Raising a lower bound a few pairs of Majorana operators at a time: the π electrons of the molecule B=C(C)O with its C2–O bond stretched to 1.95 Å

The molecule C₂H₅BO (SMILES B=C(C)O, with its heavy atoms numbered from the left), with its C2–O bond stretched from 1.40 to 1.95 Å. Bond lengths in Å: B–C2 1.39. We keep 4 electrons in 3 localized RHF/cc-pVDZ orbitals, and freeze the other 26. Filled in the mean field: 1 = p(O), 2 = π(B–C2). Empty: 3 = π*(B–C2).

Let a_p and b_p remove an up and a down electron from orbital p, and E_pq = a_p†a_q + b_p†b_q. Then H = Σ h_pq E_pq + ½ Σ (pq|rs) (E_pq E_rs − δ_qr E_ps) is defined by these rounded integrals, with h_pq = h_qp and (pq|rs) = (qp|rs) = (rs|pq). Any others are set to zero. That can drop small repulsion integrals. With that and the rounding, this H is only a model of the active space. Energies are in millihartree.
h11 = −1654, h22 = −1218, h33 = −903, h12 = −30, h13 = −25, h23 = 132
(11|11) = 764, (11|22) = 213, (11|33) = 210, (22|22) = 435, (22|33) = 426, (33|33) = 447
(13|13) = 4, (23|23) = 120
(11|13) = 39, (11|23) = −43, (22|13) = −10, (22|23) = −47, (33|12) = −2, (33|13) = −11, (33|23) = −28
(12|23) = −6, (13|23) = −2

Number the spin orbitals so that c_p = a_p and c_(p+3) = b_p. Take the Majorana operators x_j = c_j† + c_j and w_j = c_j† − c_j, the second without its usual factor of i, to keep everything real. They all anticommute, and x_j† = x_j, w_j† = −w_j, x_j² = 1 and w_j² = −1. The occupation of spin orbital j is (1 − x_j w_j)/2. Then H is the average of this sum and its image under the exchange of up and down, j ↔ j + 3:
−2576.5 + 851 x1w1 + 31 x1w2 + 18 x1w3 − 31 w1x2 − 18 w1x3 + 421.5 x2w2 − 51.5 x2w3 + 51.5 w2x3 + 105.5 x3w3 + 106.5 x1w1x2w2 − 21.5 x1w1x2w3 + 21.5 x1w1w2x3 + 103 x1w1x3w3 + 191 x1w1x4w4 + 19.5 x1w3x4w4 − 19.5 w1x3x4w4 + 106.5 x1w1x5w5 − 21.5 x1w1x5w6 + 21.5 x1w1w5x6 + 105 x1w1x6w6 − 2 x1x2w2w3 − 3 x1w2x5w6 + 3 x1w2w5x6 − x1w2x6w6 + x1w3x4w6 − 2 x1w3w4x6 − 5 x1w3x5w5 − x1w3x5w6 + x1w3w5x6 − 5.5 x1w3x6w6 + 2 w1x2w2x3 + 3 w1x2x5w6 − 3 w1x2w5x6 + w1x2x6w6 + w1x3w4x6 + 5 w1x3x5w5 + w1x3x5w6 − w1x3w5x6 + 5.5 w1x3x6w6 + 153 x2w2x3w3 + 108.75 x2w2x5w5 − 23.5 x2w3x5w5 + 23.5 w2x3x5w5 + 213 x2w2x6w6 + 30 x2w3x5w6 − 60 x2w3w5x6 − 14 x2w3x6w6 + 30 w2x3w5x6 + 14 w2x3x6w6 + 111.75 x3w3x6w6

E₀ is the lowest energy of this finite-basis H for N↑ = 2 up and N↓ = 2 down electrons. ⟨H⟩ is linear in the moments, the expectation values of products of Majorana operators. As H is real, we can take the state to be real. Then products that are minus their own adjoint have moment zero, and so do those that change N↑ by an odd number. We also average the state over the exchange, so that images have the same moment. Minimizing ⟨H⟩ over all values of the moments that meet a chosen set of necessary conditions is a semidefinite program, and gives a lower bound (the moment or sum-of-squares hierarchy, or bootstrap).

The conditions that we impose are:
- Box bounds: every moment is within ±1.
- The square O†O has ⟨O†O⟩ ≥ 0 for every real combination O of the operators in a chosen basis, so that their moment matrix ⟨A†B⟩ is positive semidefinite. The basis can hold 1 and any product of two Majorana operators. The matrix has two blocks: mixed, for those that change N↑ by one, and same-spin, for the others. A moment enters the program when it first appears in H or in a condition, so a larger basis can bring new unknowns. So we test a candidate on the known part of its matrix, leaving out the operators whose products with it are new moments.
- Sum rules: ⟨(2N↑ − 4)P⟩ = ⟨(2N↓ − 4)P⟩ = 0 for every operator P that the basis can hold, where 2N↑ = 3 − x1w1 − x2w2 − x3w3 and 2N↓ = 3 − x4w4 − x5w5 − x6w6.

This H is small enough to diagonalize, so we do that first. To make a trial state, we take the main kets of the exact lowest state, and optimize and round their amplitudes. This trial state, which we don't normalize, gives an upper bound. Its kets give the occupations of the spin orbitals, whose creators stand in that order.
ψ = 100|110110⟩ − 19|101101⟩ + |101110⟩ + |110101⟩ − |011101⟩ − |101011⟩
Its energy is U ≈ −3715.572, and its correlation energy, counted from its first ket, is 23. By the gap we mean U minus the lower bound, and by a gain or loss a rise or fall of the lower bound. We also use E₀ to judge our progress and decide when to stop.

We start with these operators in the basis:
Block same-spin: 1, x1w1, x1x2, x1w2, x1x3, x1w3, w1x2, w1w2, w1x3, w1w3, x2w2, x2x3, x2w3, w2x3, w2w3, x3w3
The bound is then −4302.

At each step we look for single operators or small groups that would rule out the current minimizer, and shortlist them, mainly by cheap estimates that use ψ. We try each candidate by solving again, and keep the one that raises the bound most per operator. Those that we show or work through are picked afterwards: the winner, and a sample that favours large gains and violations. Choices are made before rounding, and ties or very near ties are broken arbitrarily. Gains, losses and computed bounds follow from the rounded gaps, so a very small gain or loss shows as zero. Moments, matrix entries, weights and other diagnostics are each rounded from unrounded values, so they can disagree in the last digits, or show as zero when small. Numbers are computed in floating point unless they are called proved. Proved bounds are rounded outwards, and the windows between them come from the printed numbers, as do percentages. By the minimizer we mean the optimal moments, taken near their analytic centre if they aren't unique.

The dual solution is a certificate: it writes ⟨H⟩ as the bound plus nonnegative terms, such as weighted squares. A term's slack is its value in ψ, so the slacks add up to the gap and show where the bound, or ψ, falls short. In a tight certificate, an operator's square can therefore have a large weight only if the operator nearly annihilates ψ. A certificate's split into squares isn't unique, so squares that we quote in different places can come from different splits.

Step 1. The gap is 586. We try 22 candidates, and show 11.
(a) The minimizer has ⟨w1x2x6w6⟩ = −1 (0.00 in ψ; coefficient 1 in ⟨H⟩, counting every term with this moment), ⟨w1x2w5x6⟩ = 1 (0.00 in ψ; coefficient −3 in ⟨H⟩), ⟨w1x2⟩ = 0.00, ⟨w2x3⟩ = −0.06 and ⟨x3w3⟩ = 1.00. For O = x3w3 + w4x5 − 0.6 w2x3 − 0.6,
⟨O†O⟩ = 2.72 + 2⟨w1x2x6w6⟩ − 1.2⟨x3w3⟩ − 1.2⟨w1x2w5x6⟩ − 1.2⟨w1x2⟩ + 0.72⟨w2x3⟩ = 2.72 − 2.00 − 1.20 − 1.20 + 0.00 − 0.04 = −1.72, against 1.6 in ψ.
Adding w4x5 would bring in 4 new moments, and constrain ⟨w1x2x5w6⟩, ⟨w1x2w5x6⟩ and ⟨w1x2x6w6⟩, whose box-bound terms have slack 3 + 3 + 1 = 7. It gains 7.
(b) The minimizer has ⟨x1w1x4w4⟩ = −1 (1.00 in ψ) and ⟨x1w1⟩ = −1.00. For O = x1w1 + x4w4 + 1,
⟨O†O⟩ = 3 + 2⟨x1w1x4w4⟩ + 4⟨x1w1⟩ = 3.00 − 2.00 − 4.00 = −3.00, against 1.0 in ψ.
Adding x4w4 would constrain ⟨x1w1x4w4⟩, ⟨x1w3x4w4⟩ and ⟨w1x3x4w4⟩, whose box-bound terms have slack 380 + 25 + 25 = 430. It gains 431.
Gains from other candidates: x4w5, x4w6 and w4x5 → 45; x5w6 → 95; x6w6 → 407; x1x4, x1w4 and w1x4 → 373; x1x4, x1w4 and w1w4 → 373; x1x4, w1w4 and w1w6 → 23; x1x4, w1w4 and x3x4 → 23; x1x4, w1w4 and w3w4 → 23; x1w4, w1x4 and w3x4 → 23.
We keep x4w4. To see why x4w4 and x2w2 go together, note that x4w4|110110⟩ = x2w2|110110⟩. So this ket of ψ is annihilated by x4w4 − x2w2. Its square averages to 0.14 in ψ, against 1.0 for x4w4 alone. The new certificate has x4w4 in the square of x2w2 + 0.98 x3w3 − 0.47 x4w4 − 0.45 + …, with weight 207.

Step 2. The gap is 154.9. We try 22 candidates, and show 8.
Terms with most slack, taking at most one from each block: 60(1 − ⟨x2w3w5x6⟩) has 38; 30(1 + ⟨x2w3x5w6⟩) has 19; 30(1 + ⟨w2x3w5x6⟩) has 19.
(a) The minimizer has ⟨x1w2x5w5⟩ = −1 (0.00 in ψ; coefficient 0 in ⟨H⟩), ⟨w1x2x5w5⟩ = 1 (0.00 in ψ; coefficient 0 in ⟨H⟩) and ⟨x1w1x2w2⟩ = 1.00. For O = x1w2 − w1x2 + x5w5,
⟨O†O⟩ = 3 − 2⟨x1w1x2w2⟩ + 2⟨x1w2x5w5⟩ − 2⟨w1x2x5w5⟩ = 3.00 − 2.00 − 2.00 − 2.00 = −3.00, against 1.1 in ψ.
Adding x5w5 would constrain ⟨x1w2x5w5⟩ and ⟨w1x2x5w5⟩, whose box-bound terms have slack 1 + 1 = 2. It gains 37.5.
(b) The minimizer has ⟨x1w2x5w6⟩ = 1 (0.00 in ψ; coefficient −3 in ⟨H⟩) and ⟨w1x2x5w6⟩ = −1 (0.00 in ψ; coefficient 3 in ⟨H⟩). For O = x1w2 − w1x2 − x5w6,
⟨O†O⟩ = 3 − 2⟨x1w1x2w2⟩ − 2⟨x1w2x5w6⟩ + 2⟨w1x2x5w6⟩ = 3.00 − 2.00 − 2.00 − 2.00 = −3.00, against 1.1 in ψ.
Adding x5w6 would constrain ⟨x2w3w5x6⟩, ⟨x2w3x5w6⟩, ⟨x2w3x6w6⟩, ⟨x1w2x5w6⟩ and 3 more, whose box-bound terms have slack 38 + 19 + 9 + 3 + 5 = 74. It gains 94.9.
Gains from other candidates: x4w5 → 6.9; w4x6 → 5.5; x5w5, x5w6 and w5x6 → 148.7; x6w6 → 37.5; x2x5, x2w5 and w2x5 → 14.9; x3x6, x3w6 and w3x6 → 14.9.
We keep x5w6. The new certificate has x5w6 in the square of w2x3 + 0.97 x2x3 − 0.5 x2w3 − 0.43 x5w6 + …, with weight 71, and its cross terms with x5w6 supply all of the coefficient −60 of ⟨x2w3w5x6⟩ in ⟨H⟩.

Step 3. The gap is 60.0. We try 22 candidates, and show 9.
Terms with most slack: 30(1 + ⟨w2x3w5x6⟩) has 19; 6.6(1 + ⟨x3w3x6w6⟩) has 13.
(a) The minimizer has ⟨x1w2w5x6⟩ = −1 (0.00 in ψ; coefficient 3 in ⟨H⟩), ⟨w1x2w5x6⟩ = 1 (0.00 in ψ; coefficient −3 in ⟨H⟩) and ⟨x1w1x2w2⟩ = 0.96. For O = x1w2 − w1x2 + w5x6,
⟨O†O⟩ = 3 − 2⟨x1w1x2w2⟩ + 2⟨x1w2w5x6⟩ − 2⟨w1x2w5x6⟩ = 3.00 − 1.92 − 2.00 − 2.00 = −2.92, against 1.1 in ψ.
Adding w5x6 would constrain ⟨w2x3w5x6⟩, ⟨w2x3x6w6⟩, ⟨x1w2w5x6⟩, ⟨w1x2w5x6⟩ and 2 more, whose box-bound terms have slack 19 + 9 + 3 + 3 + 2 = 36. It gains 37.5.
(b) The minimizer has ⟨x3w3x6w6⟩ = −1 (1.00 in ψ) and ⟨x3w3⟩ = 0.96. For O = x3w6 + w3x6 − w3w6,
⟨O†O⟩ = 3 + 2⟨x3w3x6w6⟩ − 4⟨x3w3⟩ = 3.00 − 2.00 − 3.84 = −2.84, against 1.3 in ψ.
Adding x3w6, w3x6 and w3w6 would constrain ⟨x3w3x6w6⟩, whose box-bound term has slack 13. They gain 13.7.
Gains from other candidates: x4w5, w4x5 and w4x6 → 12.5; w4x6 → 4.5; x5w5 → 26.4; x6w6 → 26.4; x1w5, w2x6 and x3w5 → 2.8; x1x6, w2w5 and x3x6 → 2.8; w2x6, x3w6 and w3x6 → 4.9.
We keep w5x6.

Step 4. The gap is 22.54. We try 22 candidates.
Terms with most slack: 6.2(1 + ⟨x3w3x6w6⟩) has 12; 1.3(1 + ⟨x2w2x5w5⟩) has 2.5.
The off-diagonal moments that lower the minimizer's energy most, relative to ψ, are ⟨x1w3x6w6⟩ = 1 (0.00 in ψ; coefficient −5.5 in ⟨H⟩), ⟨w1x3x6w6⟩ = −1 (0.00 in ψ; coefficient 5.5 in ⟨H⟩) and ⟨x1w3w4x6⟩ = 1 (0.00 in ψ; coefficient −2 in ⟨H⟩).
As a check, we then solve for each operator not yet in block same-spin, with these gains: x4x5 → 0.00; x4w5 → 0.91; x4x6 → 0.00; x4w6 → 3.53; w4x5 → 0.91; w4w5 → 0.00; w4x6 → 3.53; w4w6 → 0.00; x5w5 → 16.35; x5x6 → 0.47; w5w6 → 0.47; x6w6 → 16.35.
The best of these is also the best of our candidates. We keep x5w5. The new certificate has x5w5 in the square of x5w5 − 0.92 x3w3 − 0.86 x2w3 + 2.72 + …, with weight 3.6, and its cross terms with x5w5 supply −6.2 of the coefficient −23.5 of ⟨x2w3x5w5⟩ in ⟨H⟩.

Step 5. The gap is 6.19. We try 23 candidates, and show 9.
Terms with most slack: 2.0(1 − ⟨x1w3w4x6⟩) has 2.0; the square of x5w5 − 0.89 x3w3 + 0.86 x4w4 + 2.71 + … with weight 3.6 has 1.9.
(a) The minimizer has ⟨x1w3w4x6⟩ = 1 (0.00 in ψ; coefficient −2 in ⟨H⟩) and ⟨x3w3⟩ = 0.92. For O = x3x4 + 0.7 w1w6 − 0.7 w3x4,
⟨O†O⟩ = 1.98 − 1.4⟨x1w3w4x6⟩ − 1.4⟨x3w3⟩ = 1.98 − 1.40 − 1.29 = −0.71, against 0.68 in ψ.
Adding w1w6, x3x4 and w3x4 would constrain ⟨x1w3w4x6⟩, whose box-bound term has slack 2.0. They gain 1.21.
(b) The minimizer has ⟨x1w1⟩ = −1.00. For O = x3x4 + 0.7 w1w6 + 0.7 x3w4,
⟨O†O⟩ = 1.98 − 1.4⟨x1w3w4x6⟩ + 1.4⟨x1w1⟩ = 1.98 − 1.40 − 1.40 = −0.82, against 0.58 in ψ.
Adding w1w6, x3x4 and x3w4 would constrain ⟨x1w3w4x6⟩, whose box-bound term has slack 2.0. They gain 1.91.
Gains from other candidates: x4w6 → 3.05; w4x6 → 3.05; x1x4, w1x4 and x3w6 → 1.91; x1x6, w1x6 and w3w4 → 1.91; x1x6, w3x4 and w3w4 → 1.91; x1w6, w1w6 and x3x4 → 1.91; w1x4, w1w4 and x3w6 → 1.91.
We keep x4w6.

Step 6. The gap is 3.14. We try 22 candidates, and show 7.
(a) The minimizer has ⟨w1x3w4x6⟩ = −1 (0.00 in ψ; coefficient 1 in ⟨H⟩) and ⟨x1w1⟩ = −1.00. For O = w1x3 + 0.7 x1x3 + 0.7 w4x6,
⟨O†O⟩ = 1.98 + 1.4⟨x1w1⟩ + 1.4⟨w1x3w4x6⟩ = 1.98 − 1.40 − 1.40 = −0.82, against 0.58 in ψ.
Adding w4x6 would bring in the new moments ⟨w1x3x4w5⟩ and ⟨w1x3w4x5⟩. It gains 0.97.
(b) For O = w1w4 + 0.7 w1x4 + 0.7 x3x6,
⟨O†O⟩ = 1.98 + 1.4⟨x1w1⟩ + 1.4⟨w1x3w4x6⟩ = 1.98 − 1.40 − 1.40 = −0.82, against 0.58 in ψ.
Adding w1x4, w1w4 and x3x6 gains 0.96.
Gains from other candidates: x1w4, w1w4 and x3x6 → 0.96; x1x6, w1x6 and x3w4 → 0.96; w1w4, x3x6 and x3w6 → 0.61; w1x6, w1w6 and x3w4 → 0.61; w1x6, x3w4 and w3w4 → 0.61.
We keep w4x6.

Step 7. The gap is 2.168. We try 13 candidates, and show 4.
Terms with most slack: the square of x5w5 + 0.89 x4w4 − 0.88 x3w3 + 2.73 + … with weight 3.6 has 1.9.
Off the diagonal, the energy is lowered most by ⟨x2w3w5x6⟩ = 0.391 (0.366 in ψ; coefficient −60 in ⟨H⟩), ⟨x2w3x5w6⟩ = −0.391 (−0.366 in ψ; coefficient 30 in ⟨H⟩) and ⟨w2x3w5x6⟩ = −0.391 (−0.366 in ψ; coefficient 30 in ⟨H⟩).
Gains from some candidates: x4x5 and w4w5 → 0.035; x4w5 and w4x5 → 0.037; w4x5 → 0.002; w4w6 → 0.001.
A larger group can help where its members can't. So when progress is slow, we may also add many of a block's operators at once, and repeatedly drop those that the certificate needs least. Of the groups along the way that are small enough for one step (never over 14) and keep over 15% of the gain that the pruning starts with, we take the one that gains most per operator. Blocks that lack fewer than four operators are left out. A dash means that the operators added gain too little to be worth pruning, or that pruning left no such group.
block | missing operators | gain from all | group left by pruning | its gain | per operator
same-spin | 9 | 0.037 | – | – | –
mixed | 36 | 2.152 | x1x4, x1w4, w1x4, w1w4, x2x6, x3w5, w3x5, w3w5 | 2.124 | 0.266
We keep x1x4, x1w4, w1x4, w1w4, x2x6, x3w5, w3x5 and w3w5.

With 14 operators added, the bound is −3715.616 and the gap is 0.044. We stop here, because little is left to gain in this way.

Gains from completing one block: same-spin → 0.001; mixed → 0.028.
Putting every allowed operator into the basis would leave a gap of 0.016.

To see which of the first 6 choices still matter, we take each out of the final basis in turn:
operators | gain when added | loss if removed now
x4w4 | 431 | 4.35
x5w6 | 94.9 | 26.34
w5x6 | 37.5 | 26.34
x5w5 | 16.35 | 2.473
x4w6 | 3.05 | 0.993
w4x6 | 0.97 | 0.994

A cheaper search takes the candidate with the highest score per operator at each step, without trying the others. Let −v be the lowest eigenvalue that the candidate's block would have at the minimizer, and s the average in ψ of that eigenvector's square. From the same start, each score picks up to 14 operators, and stops sooner if it finds no candidate that fits. These are its picks, and the gap after each:
By the violation v: x6w6 → 178.5; x5w6 → 135.5; w5x6 → 117.6; x4w6 → 90.4; w4x6 → 67.2; x5w5 → 2.168; x4x6 → 2.167; w4w6 → 2.166; x4w4, x4w5 and w4x5 → 2.131.
By the relative violation v/(v + s): x5w5 → 582; x6w6 → 117.4; x5w6 → 33.6; w5x6 → 6.19; x4w6 → 3.14; w4x6 → 2.168; x4w5 and w4x5 → 2.131.
By their product v²/(v + s): x6w6 → 178.5; x5w6 → 135.5; w5x6 → 117.6; x5w5 → 6.19; x4w6 → 3.14; w4x6 → 2.168; x4w5 and w4x5 → 2.131.
The search above, which also added many operators at once and pruned them, left 0.044 after 14 operators.

The sum-of-squares certificate for the conditions that we chose, rounded to rational numbers and verified in exact arithmetic, proves E₀ ≥ −3715.617. These are some of its main squares:
weight | operator | slack
481 | x1x3 + w1x3 + 0.75 x1w3 + 0.75 w1w3 + … | 0.003
211 | x1w3 + w1w3 + 0.1 x4w4 + 0.1 + … | 0.020
143 | x2w3 + 0.97 w2w3 + 0.18 x2w2 + 0.18 x5w6 + … | 0.004
49 | w1x4 + w1w4 + x1x4 + 0.99 x1w4 + … | <0.0001
21 | w3w5 + 0.51 w3x5 − 0.43 x3w5 + 0.36 x2x6 + … | 0.018
3.4 | w1w2 + 0.98 x1w2 + 0.44 x2w2 + 0.26 x3w3 + … | 0.0001
Note that x1x3|110110⟩ = −w1x3|110110⟩. So this ket of ψ is annihilated by x1x3 + w1x3. Its square averages to less than 0.001 in ψ, against 1.0 for x1x3 alone.
Note that x1w3|110110⟩ = −w1w3|110110⟩. So this ket of ψ is annihilated by x1w3 + w1w3. Its square averages to less than 0.001 in ψ, against 1.0 for x1w3 alone.
Note that x2w3|110110⟩ = −w2w3|110110⟩. So this ket of ψ is annihilated by x2w3 + w2w3. Its square averages to 0.14 in ψ, against 1.0 for x2w3 alone.

With the trial state, we have proved −3715.617 ≤ E₀ ≤ −3715.572, a window of 0.045, or 0.20% of ψ's correlation energy. Our earlier diagonalization gave E₀ ≈ −3715.588, so the lower bound is off by 0.029 and the upper by 0.016.